An acceptor in a spherical valence band

The Luttinger parameters are γ₁ = 1 and γ₂ = γ₃ = 0.25. With spin-3/2 matrices J, in effective atomic units, H = 0.8125p² − 0.25(p·J)² − 1/r. Enclose E, the second level with total angular momentum F = 3/2 and odd parity, in the 3D continuum.

Bounds are rounded outwards (lower ones down, upper ones up), and each ε up to which W ≥ 0 is proved is rounded down. Gaps and percentages come from the printed numbers.

The bands' inverse masses are 0.5 and 1.5. The kinetic energy is ½p·Gp for a 12×12 matrix G, whose symmetric choice has eigenvalues 0 (×4), 1.25 (×6) and 2.25 (×2). The momenta commute, so ½iε_abc J_c can be added to G_ab for free, which makes them 0.5 (×10) and 3.5 (×2).

The kinetic energy is at least 0.25p², and the sector's second Coulomb level has n = 3, so E ≥ −1/(2·0.5·3²) ≥ −0.1112.

To prove E ≥ ε, show that H − ε has at most one negative eigenvalue. For a share t of the kinetic energy, write H − ε = [t(p² + λ²)/2 − 1/r] + W. The bracket is diagonal in the Sturmians, which are Coulomb functions with the common exponent λ and ⟨1/r⟩ = 1. Its entries are tλn − 1, with n = radial nodes + ℓ + 1, so only the first few are negative. W is a sum of squares ‖Xψ‖². Projecting each Xψ on a few Sturmians can only lower it, and leaves a finite matrix (Bazley–Fox).

Take t = 0.49, λ = 0.66 and ε = −0.1068, so that W = ½p·(G − 0.49)p + 0.000078. Drop the last term, which is positive. Let c₁ to c₈ be ψ's coefficients on (nℓ) = 2p, 3p, 4p, 4f, 5p, 5f, 6p, 6f. The bracket is nonnegative on all others, and on these it gives
  −0.3532c₁² − 0.0298c₂² + 0.2936c₃² + 0.2936c₄² + 0.617c₅² + 0.617c₆² + 0.9404c₇² + 0.9404c₈².
Projected on n ≤ 5, the term in p·(G − t)p adds
  0.07134(c₁ + 0.4559c₂ − 0.1114c₃ + 3.830c₄ − 0.1970c₅ + 1.693c₆ − 0.1042c₇ + 0.7182c₈)²
  + 0.08275(c₂ + 0.4491c₃ − 0.2673c₄ − 0.4321c₅ + 3.713c₆ − 0.2286c₇ + (5√210/46)c₈)²
  + 0.07733(c₃ − (10√21/77)c₄ + (√2/42)c₅ − 0.03006c₆ − 0.5091c₇ + (75√21/98)c₈)²
  + 0.1204(c₄ + 0.3336c₆ − 0.009394c₈)²
  + 0.006050(c₅ − (15√21/77)c₆ + (2√7/7)c₇ − 1.894c₈)²
  + 0.1287(c₆ + (√2/3)c₈)²
  + 0.001650(c₇)²
  + 0.09945(c₈)².
The sum has the diagonal −0.282, 0.0678, 0.389, 1.49, 0.641, 2.11, 0.971, 2.28. Eliminating c₈ down to c₁ gives the pivots 2.28, 0.956, 1.93, 0.629, 1.40, 0.335, 0.0033, −0.343. With only one negative pivot, E ≥ −0.1068.

Now every square is projected on n ≤ N + 1. The upper bound is Rayleigh–Ritz's on n ≤ N, with its own λ, and both are checked in interval arithmetic.
N | functions | λ | t | lower | upper | gap/binding | seconds, given λ
3 | 2 | 0.65 | 0.498 | −0.1062 | −0.092 | 0.13 | 0.08
4 | 4 | 0.65 | 0.498 | −0.10587 | −0.0960 | 0.094 | 0.08
6 | 8 | 0.65 | 0.498 | −0.10542 | −0.10464 | 0.0074 | 0.08
8 | 12 | 0.65 | 0.498 | −0.105336 | −0.105217 | 0.0011 | 0.09
11 | 18 | 0.65 | 0.498 | −0.105307 | −0.1052909 | 1.5e-4 | 0.1
15 | 26 | 0.65 | 0.498 | −0.1052983 | −0.10529463 | 3.5e-5 | 0.1
21 | 38 | 0.65 | 0.498 | −0.10529593 | −0.105295182 | 7.1e-6 | 0.1
29 | 54 | 0.65 | 0.498 | −0.10529541 | −0.105295241 | 1.6e-6 | 0.2
41 | 78 | 0.65 | 0.498 | −0.105295278 | −0.105295245 | 3.1e-7 | 0.3
The binding energy obeys 0.105295245 ≤ −E ≤ 0.105295278, and relative gaps use its lower end. The earlier lower bounds fall short of the best upper one by 5.6% (heaviest mass) and 1.4% (the worked projection).

At N = 15 and λ = 0.65, a small t leaves more Sturmians with tλn < 1, and a large t makes W ≥ 0 fail sooner:
t | 1/(tλ) | W ≥ 0 is proved up to ε = | lower
0.05 | 30.8 | −0.0106 | none found
0.1 | 15.4 | −0.0212 | −0.10541
0.3 | 5.13 | −0.0634 | −0.105326
0.49 | 3.14 | −0.1036 | −0.1052991
0.498 | 3.09 | −0.10521 | −0.1052983

The best Ritz function's moments (uncertified) are ⟨1/r⟩ ≈ 0.211, ⟨r⟩ ≈ 6.60 and ⟨p²⟩ ≈ 0.414. The weights of ℓ = 1 and 3 are 0.9686 and 0.0314.

Other levels, bounded the same way:
sector | level | lower | upper | level − E ≥ | ≤
F = 3/2, even | 1 | −0.64930 | −0.64926 | −0.54401 | −0.54396
F = 5/2, odd | 1 | −0.15631 | −0.15629 | −0.05102 | −0.05099
F = 5/2, even | 1 | −0.10229 | −0.10228 | 0.00300 | 0.00302
F = 3/2, odd | 1 | −0.23405 | −0.23403 | −0.12876 | −0.12873

Varying a factor on γ₂ and γ₃:
factor | binding at least | at most
0.3 | 0.06386 | 0.06387
0.6 | 0.07636 | 0.07637
0.9 | 0.09605 | 0.09606
1 | 0.10529 | 0.10530